A sum of squares for a Heisenberg magnet on a graph of eight sites and eleven bonds

Site i has spin sᵢ and spin vector Sᵢ (ħ = 1). Enclose the lowest eigenvalue E₀ of
  (a) H = 3S₁·S₂ + 3S₁·S₃ + 3S₂·S₄ + 5S₂·S₅ + 3S₃·S₅ + S₃·S₆ + 5S₄·S₅ + 3S₄·S₇ + 3S₅·S₆ + 5S₅·S₈ + 3S₆·S₇, with all spins 1/2
  (b) H = S₁·S₂ + S₁·S₃ + S₂·S₄ + S₂·S₅ + S₃·S₅ + S₃·S₆ + S₄·S₅ + S₄·S₇ + S₅·S₆ + 2S₅·S₈ + S₆·S₇, with all spins 1/2

Bounds are rounded outwards (lower ones down, upper ones up). Percentages come from the rounded numbers as printed.

(a) The aim is to write the energy as a constant plus squares A†A, whose means cannot be negative. Write [i j] for 4Sᵢ·Sⱼ. For spins ½, [i j]² = 3 − 2[i j] and [i j][j k] + [j k][i j] = 2[i k]. H is unchanged by the site permutation (1 7)(2 4)(3 6). Average the ground state over the group that this generates, and write ≃ between operators that then have equal means. Let K = 4H ≃ 6[1 2] + 6[1 3] + 3[2 4] + 10[2 5] + 6[3 5] + [3 6] + 5[5 8], and take
  A₁ = 4 + [4 7] + [6 7]
    A₁² = 22 + 6[4 7] + 6[6 7] + 2[4 6] ≃ 22 + 6[1 2] + 6[1 3] + 2[2 3]
  A₂ = 8 + 2[2 5] + [3 5] + 2[4 5] + [5 6] + 2[5 8]
    A₂² = 106 + 24[2 5] + 14[3 5] + 24[4 5] + 14[5 6] + 24[5 8] + 4[2 3] + 8[2 4] + 4[2 6] + 8[2 8] + 4[3 4] + 2[3 6] + 4[3 8] + 4[4 6] + 8[4 8] + 4[6 8] ≃ 106 + 48[2 5] + 28[3 5] + 24[5 8] + 8[2 3] + 8[2 4] + 8[2 6] + 16[2 8] + 2[3 6] + 8[3 8]
  A₃ = 1 − 4[2 8] + 3[3 8] − 4[4 8] + 2[6 8]
    A₃² = 136 − 40[2 8] − 12[3 8] − 40[4 8] − 4[6 8] − 24[2 3] + 32[2 4] − 16[2 6] − 24[3 4] + 12[3 6] − 16[4 6] ≃ 136 − 80[2 8] − 16[3 8] − 40[2 3] + 32[2 4] − 40[2 6] + 12[3 6]
Let W = 24A₁² + 5A₂² + A₃², and compare it with the energy term by term:
operator | coefficient in W | in 24K
[1 2] | 24·6 = 144 | 144
[1 3] | 24·6 = 144 | 144
[2 4] | 5·8 + 32 = 72 | 72
[2 5] | 5·48 = 240 | 240
[3 5] | 5·28 = 140 | 144
[3 6] | 5·2 + 12 = 22 | 24
[5 8] | 5·24 = 120 | 120
[2 3] | 24·2 + 5·8 − 40 = 48 | 0
[2 6] | 5·8 − 40 = 0 | 0
[2 8] | 5·16 − 80 = 0 | 0
[3 8] | 5·8 − 16 = 24 | 0
1 | 24·22 + 5·106 + 136 = 1194 | 0
So 24K ≃ W − 1194 + 4[3 5] + 2[3 6] − 48[2 3] − 24[3 8]. As ⟨W⟩ ≥ 0 and each bracket is −3 or 1, 4E₀ ≥ (−1194 − 12 − 6 − 48 − 24)/24 = −107/2 = −53.5.

For an upper bound, take 2a + 4b + c − d, where a = (1,2)(3,6)(4,7)(5,8), b = (1,3)(2,4)(5,8)(6,7), c = (1,3)(2,7)(4,5)(6,8), d = (1,4)(2,5)(3,8)(6,7) are products of singlets (↑↓ − ↓↑)/√2. Between two of them, Sᵢ·Sⱼ is −3/4 or 3/4 times the overlap if their bonds link i to j in an odd or even number of steps, and otherwise 0. So
  ⟨a|H|a⟩ = (3/4)(−3 − 1 − 3 − 5) = −9
  ⟨a|b⟩ = 1/4, ⟨a|H|b⟩ = (3/16)(−3 − 3 − 3 − 1 − 3 − 5 − 3) = −63/16
  ⟨a|c⟩ = 1/8, ⟨a|H|c⟩ = (3/32)(−3 − 3 + 3 − 5 − 3 − 1 − 5 − 3 + 3 − 5 + 3) = −57/32
  ⟨a|d⟩ = −1/8, ⟨a|H|d⟩ = (−3/32)(−3 + 3 + 3 − 5 + 3 − 1 − 5 − 3 − 3 − 5 − 3) = 57/32
  ⟨b|H|b⟩ = (3/4)(−3 − 3 − 5 − 3) = −21/2
  ⟨b|c⟩ = −1/4, ⟨b|H|c⟩ = (−3/16)(−3 − 3 + 5 − 5 + 3 + 3 − 5 − 3) = 3/2
  ⟨b|d⟩ = 1/4, ⟨b|H|d⟩ = (3/16)(3 − 3 − 3 − 5 + 3 + 5 − 5 − 3) = −3/2
  ⟨c|H|c⟩ = (3/4)(−3 − 5) = −6
  ⟨c|d⟩ = 1/8, ⟨c|H|d⟩ = (3/32)(−3 − 3 + 3 − 5 − 3 + 1 − 5 − 3 − 3 + 5 − 3) = −57/32
  ⟨d|H|d⟩ = (3/4)(−5 − 3) = −6
and ⟨H⟩ = [4·(−9) + 16·(−63/16) + 4·(−57/32) − 4·(57/32) + 16·(−21/2) + 8·(3/2) − 8·(−3/2) − 6 − 2·(−57/32) − 6]/[4 + 16·(1/4) + 4·(1/8) − 4·(−1/8) + 16 + 8·(−1/4) − 8·(1/4) + 1 − 2·(1/8) + 1] = −327/28 ≤ −11.6785.

Hence −13.375 ≤ E₀ ≤ −11.6785, a gap of 15% of the trial energy's depth below the spectrum's mean (at 0). Numerically (uncertified) E₀ ≈ −12.2981, so the lower bound has 63% of the slack.

(b) H is unchanged by the site permutations (2 3)(4 6) and (1 7)(2 4)(3 6). Average the ground state over the group that these generate, and write ≃ between operators that then have equal means. Let K = 4H ≃ 4[1 2] + 2[2 4] + 4[2 5] + 2[5 8], and take
  A₁ = 8 + 2[1 3] − [2 3] + 2[3 6] − [3 8]
    A₁² = 94 + 24[1 3] − 18[2 3] + 24[3 6] − 18[3 8] − 4[1 2] + 8[1 6] − 4[1 8] − 4[2 6] + 2[2 8] − 4[6 8] ≃ 94 + 20[1 2] − 18[2 3] + 24[2 4] − 20[2 8] + 8[1 4] − 4[1 8] − 4[2 6]
  A₂ = 2 + 2[1 5] + [2 5] + [3 5] + [5 8]
    A₂² = 25 + 2[2 5] + 2[3 5] + 2[5 8] + 4[1 2] + 4[1 3] + 4[1 8] + 2[2 3] + 2[2 8] + 2[3 8] ≃ 25 + 4[2 5] + 2[5 8] + 8[1 2] + 4[1 8] + 2[2 3] + 4[2 8]
  A₃ = 8 + [2 5] + [3 5] + [4 5] + [5 6] + 2[5 8]
    A₃² = 88 + 14[2 5] + 14[3 5] + 14[4 5] + 14[5 6] + 24[5 8] + 2[2 3] + 2[2 4] + 2[2 6] + 4[2 8] + 2[3 4] + 2[3 6] + 4[3 8] + 2[4 6] + 4[4 8] + 4[6 8] ≃ 88 + 56[2 5] + 24[5 8] + 4[2 3] + 4[2 4] + 4[2 6] + 16[2 8]
  A₄ = 3 + [4 6] + [4 7] + [6 7]
    A₄² = 18 + 6[4 6] + 6[4 7] + 6[6 7] ≃ 18 + 6[2 3] + 12[1 2]
Let W = 3A₁² + 3A₂² + 3A₃² + 8A₄²:
operator | in W | in 45K
[1 2] | 3·20 + 3·8 + 8·12 = 180 | 180
[2 4] | 3·24 + 3·4 = 84 | 90
[2 5] | 3·4 + 3·56 = 180 | 180
[5 8] | 3·2 + 3·24 = 78 | 90
[2 3] | 3·(−18) + 3·2 + 3·4 + 8·6 = 12 | 0
[2 8] | 3·(−20) + 3·4 + 3·16 = 0 | 0
[1 4] | 3·8 = 24 | 0
[1 8] | 3·(−4) + 3·4 = 0 | 0
[2 6] | 3·(−4) + 3·4 = 0 | 0
1 | 3·94 + 3·25 + 3·88 + 8·18 = 765 | 0
So 45K ≃ W − 765 + 6[2 4] + 12[5 8] − 12[2 3] − 24[1 4]. Thus 4E₀ ≥ (−765 − 18 − 36 − 12 − 24)/45 = −19.

For an upper bound, take 3a + 3b − c, where a = (1,2)(3,6)(4,7)(5,8), b = (1,3)(2,4)(5,8)(6,7), c = (1,7)(2,6)(3,4)(5,8). So
  ⟨a|H|a⟩ = (3/4)(−1 − 1 − 1 − 2) = −15/4
  ⟨a|b⟩ = 1/4, ⟨a|H|b⟩ = (3/16)(−1 − 1 − 1 − 1 − 1 − 2 − 1) = −3/2
  ⟨a|c⟩ = −1/4, ⟨a|H|c⟩ = (−3/16)(−1 − 1 − 1 − 1 − 1 − 2 − 1) = 3/2
  ⟨b|H|b⟩ = (3/4)(−1 − 1 − 2 − 1) = −15/4
  ⟨b|c⟩ = −1/4, ⟨b|H|c⟩ = (−3/16)(−1 − 1 − 1 − 1 − 1 − 2 − 1) = 3/2
  ⟨c|H|c⟩ = (3/4)(−2) = −3/2
and ⟨H⟩ = [9·(−15/4) + 18·(−3/2) − 6·(3/2) + 9·(−15/4) − 6·(3/2) − 3/2]/[9 + 18·(1/4) − 6·(−1/4) + 9 − 6·(−1/4) + 1] = −228/53 ≤ −4.3018.

Hence −4.75 ≤ E₀ ≤ −4.3018, a gap of 10% of the trial energy's depth below the spectrum's mean (at 0). Numerically E₀ ≈ −4.3815, so the lower bound has 82% of the slack.